The best order of 8 unequal ions in a linear harmonic trap

8 classical particles move on the x axis: 3 of kind A (charge q = 1, trap energy 0.5x² − 0.2x), 4 of kind B (charge q = 2, trap energy x² − x) and 1 of kind C (charge q = 2, trap energy x² − 0.2x). A pair at distance r adds qq′/r. Find the order in the ground state, and enclose its energy E₀.

Bounds, including the cost of other orders, are rounded outwards (lower ones down, upper ones up), and the closest rival's energy down and its slack up. Percentages come from the printed bounds.

In a fixed order each pair energy is convex in x′ − x, so it lies above its tangent at trial positions, a constant force qq′/r². The particles then decouple. With G the net force on one from the others and the linear term, minimizing kx²/2 − Gx, where k = q, gives E ≥ E_trial − Σ (kx − G)²/(2k) for that whole order. Take AACABBBB at −2.908, −2.137, −1.304, −0.544, 0.202, 1.105, 2.052, 3.14. For each later particle, a row gives the distance, the pair energy and the force on that particle.
A₁ | 0.771, 1.297017, 1.6823 | 1.604, 1.246883, 0.7774 | 2.364, 0.423012, 0.1789 | 3.11, 0.643087, 0.2068 | 4.013, 0.49838, 0.1242 | 4.96, 0.403226, 0.0813 | 6.048, 0.330688, 0.0547
A₂ | 0.833, 2.40096, 2.8823 | 1.593, 0.627746, 0.3941 | 2.339, 0.855066, 0.3656 | 3.242, 0.616903, 0.1903 | 4.189, 0.477441, 0.114 | 5.277, 0.379003, 0.0718
C₃ | 0.76, 2.631579, 3.4626 | 1.506, 2.656042, 1.7636 | 2.409, 1.66044, 0.6893 | 3.356, 1.191895, 0.3552 | 4.444, 0.90009, 0.2025
A₄ | 0.746, 2.680965, 3.5938 | 1.649, 1.212856, 0.7355 | 2.596, 0.770416, 0.2968 | 3.684, 0.542888, 0.1474
B₅ | 0.903, 4.429679, 4.9055 | 1.85, 2.162162, 1.1687 | 2.938, 1.36147, 0.4634
B₆ | 0.947, 4.223865, 4.4603 | 2.035, 1.965602, 0.9659
B₇ | 1.088, 3.676471, 3.3791
particle | G | kx | slack
A₁ | −2.9056 | −2.908 | 2.9×10⁻⁶
A₂ | −2.1358 | −2.137 | 7.2×10⁻⁷
C₃ | −2.6135 | −2.608 | 7.6×10⁻⁶
A₄ | −0.5379 | −0.544 | 1.9×10⁻⁵
B₅ | 0.3922 | 0.404 | 3.5×10⁻⁵
B₆ | 2.2186 | 2.21 | 1.8×10⁻⁵
B₇ | 4.0972 | 4.104 | 1.2×10⁻⁵
B₈ | 6.2848 | 6.28 | 5.8×10⁻⁶
The rows' pair energies sum to 4.842293 + 5.357119 + 9.040046 + 5.207125 + 7.953311 + 6.189467 + 3.676471, and the trap adds 18.571734. The minimum for AACABBBB is therefore in [60.83746, 60.83757].

trial for AACABBBB | lower | upper | gap/E₀
equal spacing 0.9 from −3.15, matched to the equilibrium | 57.1 | 61.7 | 7.6%
equilibrium rounded to 0.1 | 59.6 | 61.0 | 2.3%
equilibrium rounded to 0.01 | 60.820 | 60.839 | 0.031%
equilibrium rounded to 0.001 | 60.83746 | 60.83757 | 0.00018%

The closest rival, AAACBBBB, taken at −2.93, −2.17, −1.52, −0.75, 0.19, 1.1, 2.05, 3.14, has the unbalanced forces 0.011, 0.013, −0.008, 0.016, −0.051, 0.007, −0.018, −0.011, so it can't go below its energy less its slack, 60.8714 − 0.0011 = 60.8703. Certifying all 280 orders at their equilibria, in interval arithmetic, took 0.6 s. The table has the lowest 14 and the highest two.
rank | order | spacings | E, at least
1 | AACABBBB | 0.77, 0.83, 0.76, 0.75, 0.90, 0.95, 1.09 | 60.83756
2 | AAACBBBB | 0.76, 0.65, 0.77, 0.94, 0.91, 0.95, 1.09 | 60.8712
3 | ACAABBBB | 0.98, 0.79, 0.58, 0.73, 0.90, 0.94, 1.09 | 60.9300
4 | AACBABBB | 0.77, 0.84, 0.96, 0.71, 0.73, 0.94, 1.09 | 61.170
5 | CAAABBBB | 0.86, 0.60, 0.57, 0.73, 0.90, 0.94, 1.09 | 61.171
6 | ACABABBB | 0.98, 0.80, 0.76, 0.70, 0.73, 0.94, 1.09 | 61.225
7 | AACBBABB | 0.78, 0.84, 0.97, 0.90, 0.71, 0.76, 1.08 | 61.414
8 | CAABABBB | 0.87, 0.61, 0.74, 0.70, 0.72, 0.94, 1.08 | 61.454
9 | ACABBABB | 0.99, 0.81, 0.77, 0.89, 0.71, 0.76, 1.08 | 61.463
10 | AACBBBAB | 0.78, 0.84, 0.97, 0.90, 0.90, 0.77, 0.88 | 61.577
11 | AAABCBBB | 0.76, 0.65, 0.78, 0.88, 0.92, 0.95, 1.09 | 61.599
12 | AACBBBBA | 0.78, 0.85, 0.97, 0.91, 0.91, 0.98, 0.95 | 61.613
13 | ACABBBAB | 0.99, 0.81, 0.77, 0.90, 0.90, 0.77, 0.88 | 61.624
14 | ACBAABBB | 0.99, 1.01, 0.70, 0.55, 0.71, 0.94, 1.08 | 61.655
279 | BBBABAAC | 1.06, 0.91, 0.68, 0.69, 0.69, 0.57, 0.81 | 67.92
280 | BBBBAAAC | 1.06, 0.91, 0.85, 0.66, 0.53, 0.56, 0.81 | 68.21
The first equilibrium's energy is at most 60.83757. So 60.83756 ≤ E₀ ≤ 60.83757, and the ground state is AACABBBB. Any other order costs at least 0.033 more, about 0.054% of E₀.